Rotating before bounding: a multi-spin Ising model in a transverse field on two triangles that share a side

Each site has a spin ½ with Pauli matrices X, Y, Z, and a string is a product of these. Enclose the lowest eigenvalue E₀ of
  H = −3Z₁Z₂Z₃ − 3Z₂Z₃Z₄ − 4X₁ − 4X₂ − 4X₃ − 4X₄

Bounds, including intermediate ones, are rounded outwards (lower ones down, upper ones up). Percentages come from the rounded numbers as printed.

A sum Σ aP of mutually anticommuting strings squares to Σ a², so it is at least −√(Σ a²). Splitting the terms into such groups,
  −4X₃ − 3Z₁Z₂Z₃ ≥ −√(16 + 9) = −5
  −4X₄ − 3Z₂Z₃Z₄ ≥ −√(16 + 9) = −5
  −4X₁ − 4X₂ ≥ −8 (term by term)
and E₀ ≥ −18.

A unitary U = exp(iθG/2) keeps the spectrum but changes this bound, so G and θ can be chosen to improve it. A string P that anticommutes with G becomes U†PU = cP + i·sPG, where c = cos θ and s = sin θ. G = Z₁Y₂Z₃ with c = 0.6, s = 0.8 sends
  −3Z₁Z₂Z₃ → −1.8Z₁Z₂Z₃ − 2.4X₂, −3Z₂Z₃Z₄ → −1.8Z₂Z₃Z₄ − 2.4Z₁X₂Z₄, −4X₁ → −2.4X₁ − 3.2Y₁Y₂Z₃, −4X₂ → −2.4X₂ + 3.2Z₁Z₂Z₃, −4X₃ → −2.4X₃ − 3.2Z₁Y₂Y₃
and gives H′ = 1.4Z₁Z₂Z₃ − 4.8X₂ − 1.8Z₂Z₃Z₄ − 2.4Z₁X₂Z₄ − 2.4X₁ − 3.2Y₁Y₂Z₃ − 2.4X₃ − 3.2Z₁Y₂Y₃ − 4X₄.
G = Z₂Y₃Z₄ with c = 0.6, s = 0.8 sends
  1.4Z₁Z₂Z₃ → 0.84Z₁Z₂Z₃ + 1.12Z₁X₃Z₄, −4.8X₂ → −2.88X₂ − 3.84Y₂Y₃Z₄, −1.8Z₂Z₃Z₄ → −1.08Z₂Z₃Z₄ − 1.44X₃, −2.4Z₁X₂Z₄ → −1.44Z₁X₂Z₄ − 1.92Z₁Y₂Y₃, −2.4X₃ → −1.44X₃ + 1.92Z₂Z₃Z₄, −3.2Z₁Y₂Y₃ → −1.92Z₁Y₂Y₃ + 2.56Z₁X₂Z₄, −4X₄ → −2.4X₄ − 3.2Z₂Y₃Y₄
and gives H″ = 0.84Z₁Z₂Z₃ + 1.12Z₁X₃Z₄ − 2.88X₂ − 3.84Y₂Y₃Z₄ + 0.84Z₂Z₃Z₄ − 2.88X₃ + 1.12Z₁X₂Z₄ − 3.84Z₁Y₂Y₃ − 2.4X₁ − 3.2Y₁Y₂Z₃ − 2.4X₄ − 3.2Z₂Y₃Y₄.

Grouping again,
  −2.4X₁ + 0.84Z₁Z₂Z₃ + 1.12Z₁X₂Z₄ ≥ −2.779
  −2.88X₂ − 3.2Y₁Y₂Z₃ − 3.84Y₂Y₃Z₄ ≥ −5.769
  −2.88X₃ − 3.84Z₁Y₂Y₃ − 3.2Z₂Y₃Y₄ ≥ −5.769
  −2.4X₄ + 1.12Z₁X₃Z₄ + 0.84Z₂Z₃Z₄ ≥ −2.779
so E₀ ≥ −17.096.

For an upper bound, use the original H and start from the state with X₁ = X₂ = X₃ = X₄ = 1. Apply U in turn for
  G = Z₂Z₃Y₄, c₁ = 24/25, s₁ = 7/25
  G = Y₁Z₂Z₃, c₂ = 24/25, s₂ = 7/25
Only products of the fixed strings have nonzero means in the starting state, so ⟨Z₁Z₂Z₃⟩ = s₂ = 7/25, ⟨Z₂Z₃Z₄⟩ = s₁ = 7/25, ⟨X₁⟩ = c₂ = 24/25, ⟨X₂⟩ = ⟨X₃⟩ = c₁c₂ = 576/625, ⟨X₄⟩ = c₁ = 24/25. This gives ⟨H⟩ = −3·(7/25) − 3·(7/25) − 4·(24/25) − 4·(576/625) − 4·(576/625) − 4·(24/25) = −16.7328.

Hence −17.096 ≤ E₀ ≤ −16.7328, a gap of 2.2% of the trial energy's depth below the spectrum's mean (at 0). Numerically (uncertified) E₀ ≈ −16.7599, so the lower bound has 93% of the slack.